What does it cost to align the spins of U⁶⁸⁺?

U⁶⁸⁺ (chromium-like uranium) has 24 electrons and a fixed nucleus, with H = Σᵢ(−½∇ᵢ² − 92/rᵢ) + W (continuum, nonrelativistic, atomic units), where W sums 1/rᵢⱼ over 276 pairs. Bound the lowest energy E(S) at total spin S = 0, 2, 4, 5, 7, 9, 11 and 12, and compare it with the ground state's, E₀.

Bounds, including those on the percentage cost of full polarization, are rounded outwards (lower ones down, upper ones up). Gaps and percentages come from the printed numbers.

The Hartree–Fock determinant [Ar] 3d⁶ ⁵D gives E₀ ≤ −20978. A multiplet of spin S or more has a component with 12 + S electrons up and 12 − S down, which fill levels separately. Without W, shell n holds n² of each at −4232/n²:

S | up, by shell | down, by shell | Σ 1/(2n²) | E(S) ≥
0 | 1 + 4 + 7 | 1 + 4 + 7 | 25/9 | −23512
2 | 1 + 4 + 9 | 1 + 4 + 5 | 25/9 | −23512
4 | 1 + 4 + 9 + 2 | 1 + 4 + 3 | 131/48 | −23100
5 | 1 + 4 + 9 + 3 | 1 + 4 + 2 | 779/288 | −22894
7 | 1 + 4 + 9 + 5 | 1 + 4 | 85/32 | −22483
9 | 1 + 4 + 9 + 7 | 1 + 2 | 79/32 | −20896
11 | 1 + 4 + 9 + 9 | 1 | 73/32 | −19309
12 | 1 + 4 + 9 + 10 | 0 | 29/16 | −15341

This already excludes S ≥ 9 for the ground state. Smearing the 24 electrons to Gaussians of width s lowers their repulsion, and their difference from a screening charge (charges q shaped like exp(−r²/a²)) has a positive Coulomb energy. Dropping that square gives Onsager's inequality W ≥ Σᵢu(rᵢ) − D, with u(r) = maxₛ[Σq erf(r/√(a² + s²))/r − 1/(√(2π)s)] and D = ΣΣqq′/√(π(a² + a′²)). That leaves independent electrons, whose lowest levels we add up. In −½∇² − 92/r + u with no condition on the spin, (q, a) = (2, 0.017), (6.5, 0.049), (15.3, 0.13) gives D ≤ 2510.16 and, per electron, the lower bounds 1s² −3904.62, 2s² −828.14, 2p⁶ −810.43, 3s² −324.86, 3p⁶ −316.83, 3d⁶ −302.50, so E₀ ≥ −18693.80 − 2510.16 ≥ −21204.

Refitting the screening for each S, and taking a determinant of that spin, brackets each excitation energy:

S | determinant | E(S) ≤ | E(S) ≥ | E(S) − E₀
0 | [Ar] 3d⁶ | −20976 | −21204 | 0 to 228
2 | [Ar] 3d⁶ | −20978 | −21204 | 0 to 226
4 | [Ne] 3s² 3p⁵ 3d⁵ 4s 4p | −20705 | −20922 | 56 to 499
5 | [Ne] 3s² 3p⁴ 3d⁵ 4s 4p² | −20559 | −20770 | 208 to 645
7 | [Ne] 3s 3p³ 3d⁵ 4s 4p³ 4d | −20251 | −20450 | 528 to 953
9 | 1s² 2s² 2p⁴ 3s 3p³ 3d⁵ 4s 4p³ 4d³ | −18943 | −19114 | 1864 to 2261
11 | 1s² 2s 2p³ 3s 3p³ 3d⁵ 4s 4p³ 4d⁵ | −17594 | −17734 | 3244 to 3610
12 | 1s 2s 2p³ 3s 3p³ 3d⁵ 4s 4p³ 4d⁵ 4f | −13795 | −13901 | 7077 to 7409

Here are the certificates for four of these rows. For S = 2, (q, a) = (2, 0.017), (6.5, 0.049), (15.3, 0.13) and D ≤ 2510.16 (the unrounded sum of self-energies near 93.9, 344, 718 and cross terms near 283, 263, 808). For S = 4, (q, a) = (1.7, 0.016), (5.7, 0.044), (11.1, 0.11), (5.4, 0.22) and D ≤ 2370.81 (the unrounded sum of self-energies near 72.1, 295, 447, 52.9 and cross terms near 234, 192, 47.0, 603, 155, 275). For S = 9, (q, a) = (1.7, 0.016), (4.1, 0.044), (8.8, 0.1), (9.5, 0.25) and D ≤ 1980.98 (the unrounded sum of self-energies near 72.1, 152, 309, 144 and cross terms near 168, 167, 72.7, 373, 173, 350). For S = 12, (q, a) = (2.2, 0.028), (8.1, 0.086), (13.6, 0.23) and D ≤ 1568.39 (the unrounded sum of self-energies near 69.0, 304, 321 and cross terms near 222, 146, 506). Lower bounds on the filled levels:

subshell | S = 2 | S = 4 | S = 9 | S = 12
1s | 1↑ 1↓ −3904.62 | 1↑ 1↓ −3912.85 | 1↑ 1↓ −3949.66 | 1↑ −4017.03
2s | 1↑ 1↓ −828.14 | 1↑ 1↓ −835.37 | 1↑ 1↓ −858.17 | 1↑ −887.05
2p | 3↑ 3↓ −810.43 | 3↑ 3↓ −817.91 | 3↑ 1↓ −843.48 | 3↑ −877.64
3s | 1↑ 1↓ −324.86 | 1↑ 1↓ −329.03 | 1↑ −339.04 | 1↑ −349.15
3p | 3↑ 3↓ −316.83 | 3↑ 2↓ −321.30 | 3↑ −332.35 | 3↑ −343.92
3d | 5↑ 1↓ −302.50 | 5↑ −307.73 | 5↑ −320.65 | 5↑ −333.77
4s | empty | 1↑ −173.51 | 1↑ −177.06 | 1↑ −180.80
4p | empty | 1↑ −169.95 | 3↑ −173.86 | 3↑ −178.04
4d | empty | empty | 3↑ −168.42 | 5↑ −172.88
4f | empty | empty | empty | 1↑ −166.28

So E(2) ≥ −18693.80 − 2510.16 ≥ −21204, E(4) ≥ −18550.57 − 2370.81 ≥ −20922, E(9) ≥ −17132.82 − 1980.98 ≥ −19114 and E(12) ≥ −12332.36 − 1568.39 ≥ −13901. As −20922 > −20978, every ground state of U⁶⁸⁺ has S ≤ 3. Between neighbouring rows the bounds prove E(2) < E(4), E(5) < E(7), E(7) < E(9), E(9) < E(11) and E(11) < E(12).

Each gap, split by evaluating the steps in the determinant, against its exchange energy X (uncertified):

S | gap | smearing loss | dropped square | the rest | X | gap/X
0 | 228 | 103 | 124 | 1 | 249 | 0.92
2 | 226 | 102 | 123 | 1 | 251 | 0.90
4 | 217 | 97 | 118 | 2 | 244 | 0.89
5 | 211 | 94 | 116 | 1 | 242 | 0.87
7 | 199 | 87 | 110 | 2 | 241 | 0.83
9 | 171 | 74 | 95 | 2 | 224 | 0.76
11 | 140 | 60 | 78 | 2 | 217 | 0.65
12 | 106 | 40 | 65 | 1 | 195 | 0.54

From S = 0 to 12 the antiparallel pairs, which no Fermi hole keeps apart, go from 144 to 0, and the smearing loss from 41% to 21% of X. Full polarization costs between 33.7% and 35.0% of the total binding energy.